Combining N-representability conditions on a budget: two C–C π bonds and one lone pair of ethynol with its C2–C1–H4 angle at 180°

Ethynol (C₂H₂O, SMILES C#CO, with its heavy atoms numbered from the left), with its C2–C1–H4 angle set to 180°. It lies in the xy plane. Bond lengths in Å: C1–C2 1.20. We keep 6 electrons in 5 atom-centred combinations of RHF/cc-pVDZ orbitals, and freeze the other 16. They are 1 = sp(O), 2 = p(C1), 3 = p(C2), 4 = pz(C1), 5 = pz(C2).

H = Σ h_pq E_pq + ½ Σ (pq|rs)(E_pq E_rs − δ_qr E_ps), where E_pq = a_p†a_q + b_p†b_q, and a and b annihilate up and down electrons. Our bounds are for this finite model, defined by these rounded integrals, with h_pq = h_qp, (pq|rs) = (qp|rs) = (rs|pq) and all others zero. All energies are in millihartree.
h11 = −2659, h22 = −1980, h33 = −2252, h44 = −1995, h55 = −2229, h12 = −22, h13 = 89, h23 = −163, h45 = −162
(11|11) = 908, (11|22) = 196, (11|33) = 327, (11|44) = 205, (11|55) = 337, (22|22) = 618, (22|33) = 362, (22|44) = 548, (22|55) = 350, (33|33) = 647, (33|44) = 350, (33|55) = 577, (44|44) = 604, (44|55) = 360, (55|55) = 642
(12|12) = 1, (13|13) = 3, (14|14) = 3, (15|15) = 6, (23|23) = 7, (24|24) = 31, (25|25) = 1, (34|34) = 1, (35|35) = 33, (45|45) = 8
(11|12) = −8, (11|13) = 10, (11|23) = −12, (11|45) = −24, (22|12) = −5, (22|13) = 7, (22|23) = −8, (22|45) = −4, (33|13) = 6, (33|23) = −9, (33|45) = −6, (44|12) = −4, (44|13) = 6, (44|23) = −8, (44|45) = −4, (55|12) = −1, (55|13) = 5, (55|23) = −9, (55|45) = −6
(12|13) = −1, (12|23) = 1, (12|45) = 1, (13|23) = 1, (14|15) = −4, (23|45) = 5, (24|35) = 5, (25|34) = 1

What is the best lower bound on the energy E of the lowest singlet that we can find, if the conditions that we add to P, Q and G may cost 500 in all? The variational 2-RDM (two-electron reduced density matrix) lower bound, or bootstrap, is a semidefinite program. Its unknowns are the one- and two-body moments (expectation values), and it minimizes ⟨H⟩ under conditions that the true state meets. The moments that it finds, the minimizer, need not be those of any state. They can be taken real, and averaged over spin rotations and the changes of orbitals' signs that leave H unchanged. We start with the sum rules ⟨N⟩ = 6, ⟨E_pq N⟩ = 6⟨E_pq⟩ and ⟨S²⟩ = 0, and with ⟨O†O⟩ ≥ 0 for every O that removes two electrons (the P condition), adds two (Q) or moves one (G).

For orbital 1, say, α1 = a1†a1, β1 = b1†b1, α1′ = 1 − α1, n1 = E11, q1 = n1 − 1, and S1 is its spin. A configuration lists the number of electrons in each orbital. The upper bound comes from a trial state, here the lowest singlet eigenvector, at −8897.969. Its main configurations, with their weights rounded down, are 21111 37.4%, 21120 13.5%, 22011 11.5%, 20211 9.4%, 21102 8.5%, 20220 7.3%. Numbers are computed in floating point unless they are called proved. Proved bounds are rounded outwards. Unproved energies and gains can be off by 1 in their last digit, as we round them so that they add up. Working uses the printed numbers, an expectation value given without working uses the unrounded moments, and a 0 may be a small number rounded.

P, Q and G give −8899.658, which leaves a gap of 1.689. We show a few of the moments, rounded, in units of 10⁻⁵. We mostly pick ones that differ a lot from the trial state's, or that a test below depends on.
moment | meaning | trial state | minimizer
q2q5 | excess electrons in p(C1) times excess electrons in pz(C2) | 9921 | 10464
q3q4 | excess electrons in p(C2) times excess electrons in pz(C1) | 9966 | 10486
S2·S5 | spin correlation of p(C1) and pz(C2) | −2343 | −2782
S3·S4 | spin correlation of p(C2) and pz(C1) | −2307 | −2747
S3·S5 | spin correlation of p(C2) and pz(C2) | 2133 | 2524
E32E54 | electrons from p(C1) to p(C2) and from pz(C1) to pz(C2) | 74145 | 72342
E52E43 | electrons from p(C1) to pz(C2) and from p(C2) to pz(C1) | 2225 | 1651
Against the trial state, the minimizer changes the terms of H that move no electrons by −5.01. Among the others, it saves most on moving two electrons from p(C1) and pz(C1) to p(C2) and pz(C2) (−0.16), then two electrons from p(C1) and p(C2) to pz(C1) and pz(C2) (−0.07), then a pair from pz(C1) to pz(C2) (−0.06).

Erdahl's T1 condition is ⟨O†O + OO†⟩ ≥ 0 for any sum O of products of three annihilators. The three-body terms cancel. T2 is like T1, but for products of a creator followed by two annihilators. The negative eigenvalues of the whole T1 matrix, over spin orbitals, add up to −1001 in those units, with most weight on products of the orbitals 225 (9%), 344 (9%), 255 (9%) and 334 (8%). Those of T2 add up to −6893, led by 3†25 (5%), 2†34 (5%), 4†25 (5%) and 5†34 (5%).

To find the numbered tests, we scan thousands of simple inequalities at the minimizer, and pick a few that it breaks, favouring short ones with a large estimated gain.

(1) This tests the amplitude for moving two electrons from p(C1) and p(C2) to pz(C1) and pz(C2) with the T2 operators u = b2†a4a5, v = b1†a1a3 and w = b2†a2a3, writing (u,v) for ⟨u†v + vu†⟩.
(u,u) = ⟨β2′α4α5 + β2α4′α5′⟩ = ⟨β2 − β2α4 − β2α5 + α4α5⟩ = 51305 − 24133 − 27250 + 78 = 0
(v,v) = ⟨α1β1′α3 + α1′β1α3′⟩ = ⟨α1′ − α1′β1′ − α1′α3 + β1′α3⟩ = 1608 − 8 − 1607 + 902 = 895
(w,w) = ⟨α2β2′α3 + α2′β2α3′⟩ = ⟨β2 − α2β2 + α2α3 − β2α3⟩ = 51305 − 20334 + 1679 − 31607 = 1043
(u,v) = 0
(u,w) = ⟨a4†a5†a3a2⟩ = −74
(v,w) = ⟨−a1†b2†b1a2⟩ = −892
For O = 2u + v + w, (O,O) = 4(0) + 895 + 1043 + 4(0) + 4(−74) + 2(−892) = −142, which is impossible. The trial state gives 20.7.

(2) This tests the amplitude for moving two electrons from p(C1) and p(C2) to pz(C1) and pz(C2) with the T2 operators u = b3†a4a5, v = b1†a1a2 and w = b3†a2a3.
(u,u) = ⟨β3′α4α5 + β3α4′α5′⟩ = ⟨β3 − β3α4 − β3α5 + α4α5⟩ = 50300 − 30635 − 19742 + 78 = 1
(v,v) = ⟨α1β1′α2 + α1′β1α2′⟩ = ⟨α1′ − α1′β1′ − α1′α2 + β1′α2⟩ = 1608 − 8 − 1605 + 714 = 709
(w,w) = ⟨α2α3β3′ + α2′α3′β3⟩ = ⟨β3 + α2α3 − α2β3 − α3β3⟩ = 50300 + 1679 − 31607 − 19519 = 853
(u,v) = 0
(u,w) = ⟨a4†a5†a3a2⟩ = −74
(v,w) = ⟨a1†b3†b1a3⟩ = 705
For O = 2u − v + w, (O,O) = 4(1) + 709 + 853 − 4(0) + 4(−74) − 2(705) = −140, which is impossible. The trial state gives 20.6.

T2′ extends T2 by letting each of its two squares add its own single annihilators, on any of the same orbitals, to O. Braces limit O to some orbitals. Three sets in braces give the orbitals for each of O's three factors. Doublet or quartet limits O to that spin.
A condition's cost is its number of Lagrange multipliers: one for an equation or inequality, and r(r + 1)/2 for each spin block with r rows, which makes 1000 for P, Q and G. Its least eigenvalue is that of its matrix at the current minimizer, in the moments' units, with a row for each distinct product of operators. Its gain is the rise in the bound when we add it and solve again.
These are the candidates, each tried on its own. Some come from the tests. The others are of types drawn at random, with any orbitals picked from many choices for a large estimated gain, at this minimizer or at the one with another candidate added.
condition | cost | least eigenvalue | gain
(a) (1) alone | 1 | – | 0.047
(b) (2) with any coefficients | 6 | −26 | 0.056
(c) T1 on {2,4}{3,5}{2,3,4,5} | 146 | −28 | 0.078
(d) T2 on {1,2,3,5}†{4,5}{4,5} | 146 | −86 | 0.065
(e) T1 on {2,3,4,5} | 220 | −72 | 0.306
(f) T2 on {1,2,3}†{1,2}{2,3} | 276 | −0.76 | 0.001
(g) T2′ on {2,3,5}†{5}{2,4,5} | 297 | −47 | 0.050
(h) quartet T2 on {1,2,3,4}†{2,4,5}{3,4,5} | 300 | −73 | 0.288

Do the gains add? We try some pairs.
conditions | cost | sum of their gains | gain together
(a) and (d) | 147 | 0.112 | 0.065
(a) and (h) | 301 | 0.335 | 0.288
(b) and (d) | 152 | 0.121 | 0.071
(b) and (f) | 282 | 0.057 | 0.063
(b) and (g) | 303 | 0.106 | 0.075
(b) and (h) | 306 | 0.344 | 0.288
(c) and (f) | 422 | 0.079 | 0.079
(c) and (g) | 443 | 0.128 | 0.080
(c) and (h) | 446 | 0.366 | 0.319
(d) and (e) | 366 | 0.371 | 0.306
(e) and (g) | 517 | 0.356 | 0.306
(e) and (h) | 520 | 0.594 | 0.397
Of these pairs, (e) and (h) overlap most, by 0.197. (b) and (f) help each other most, by 0.006.

These are all the combinations that fit the budget and leave no room for another candidate.
conditions | cost | sum of their gains | gain together
(a), (b), (c) and (d) | 299 | 0.246 | 0.106
(a), (b), (c) and (e) | 373 | 0.487 | 0.313
(a), (b), (c) and (f) | 429 | 0.182 | 0.097
(a), (b), (c) and (g) | 450 | 0.231 | 0.096
(a), (b), (c) and (h) | 453 | 0.469 | 0.319
(a), (b), (d) and (e) | 373 | 0.474 | 0.313
(a), (b), (d) and (f) | 429 | 0.169 | 0.075
(a), (b), (d) and (g) | 450 | 0.218 | 0.081
(a), (b), (d) and (h) | 453 | 0.456 | 0.288
(a), (e) and (f) | 497 | 0.354 | 0.316
We keep (a), (b), (c) and (h). Adding up the separate gains would have chosen (a), (b), (c) and (e), and lost 0.006.

The gap is now 1.370. What is still wrong with the minimizer? The unit is now 10⁻⁴.
moment | meaning | trial state | minimizer
q2q4 | excess electrons in p(C1) times excess electrons in pz(C1) | −1003 | −1073
q2q5 | excess electrons in p(C1) times excess electrons in pz(C2) | 992 | 1063
S4·S5 | spin correlation of pz(C1) and pz(C2) | −4521 | −4537
E31 | an electron from sp(O) to p(C2) | −1782 | −1786
E32E54 | electrons from p(C1) to p(C2) and from pz(C1) to pz(C2) | 7415 | 7243
Against the trial state, the minimizer changes the terms of H that move no electrons by −3.32. Among the others, it saves most on moving two electrons from p(C1) and pz(C1) to p(C2) and pz(C2) (−0.15), then an electron from sp(O) to p(C2) (−0.09), then a pair from p(C2) to pz(C2) (−0.06).

The negative eigenvalues of T1 add up to −46, led by 223 (18%), 455 (16%), 235 (10%) and 345 (8%). Those of T2 add up to −352, led by 2†45 (8%), 5†23 (7%), 5†45 (5%) and 3†23 (5%).

(3) This tests the amplitude for moving a pair from pz(C1) to pz(C2) with the T2 operators u = b2†a4a5, v = b4†a2a5 and w = b5†a2a4.
(u,u) = ⟨β2′α4α5 + β2α4′α5′⟩ = ⟨β2 − β2α4 − β2α5 + α4α5⟩ = 5133 − 2423 − 2714 + 9 = 5
(v,v) = ⟨α2β4′α5 + α2′β4α5′⟩ = ⟨β4 − α2β4 + α2α5 − β4α5⟩ = 5388 − 2423 + 2564 − 3033 = 2496
(w,w) = ⟨α2α4β5′ + α2′α4′β5⟩ = ⟨β5 + α2α4 − α2β5 − α4β5⟩ = 4613 + 2562 − 2714 − 3033 = 1428
(u,v) = ⟨−a4†b4†b2a2⟩ = 92
(u,w) = ⟨a5†b5†b2a2⟩ = −31
(v,w) = ⟨−a5†b5†b4a4⟩ = −1728
For O = 10u − v − w, (O,O) = 100(5) + 2496 + 1428 − 20(92) − 20(−31) + 2(−1728) = −252, which is impossible. The trial state gives 115.

Leaving out each addition in turn would lose 0.000, 0.000, 0.031 and 0.226. So (2) with any coefficients, for one, could now be dropped. For comparison, P, Q and G would leave 1.238 with all of T1 at a cost of 875, or 0.453 with all of T2′ at a cost of 10455.

For the conditions that we kept, the Lagrange multipliers write H as a constant plus terms with nonnegative expectation values (a sum-of-squares certificate, too long to print). Rounding them and the trial state, checking in exact arithmetic and rounding the result outwards proves −8899.339 ≤ E ≤ −8897.968.
Evaluating the certificate in the trial state shows where the remaining gap is, rounded so as to add up: 0.057 in P, 0.237 in Q, 1.010 in G, 0.023 in T1 on {2,4}{3,5}{2,3,4,5} and 0.043 in quartet T2 on {1,2,3,4}†{2,4,5}{3,4,5}. The other conditions have under 0.001 each.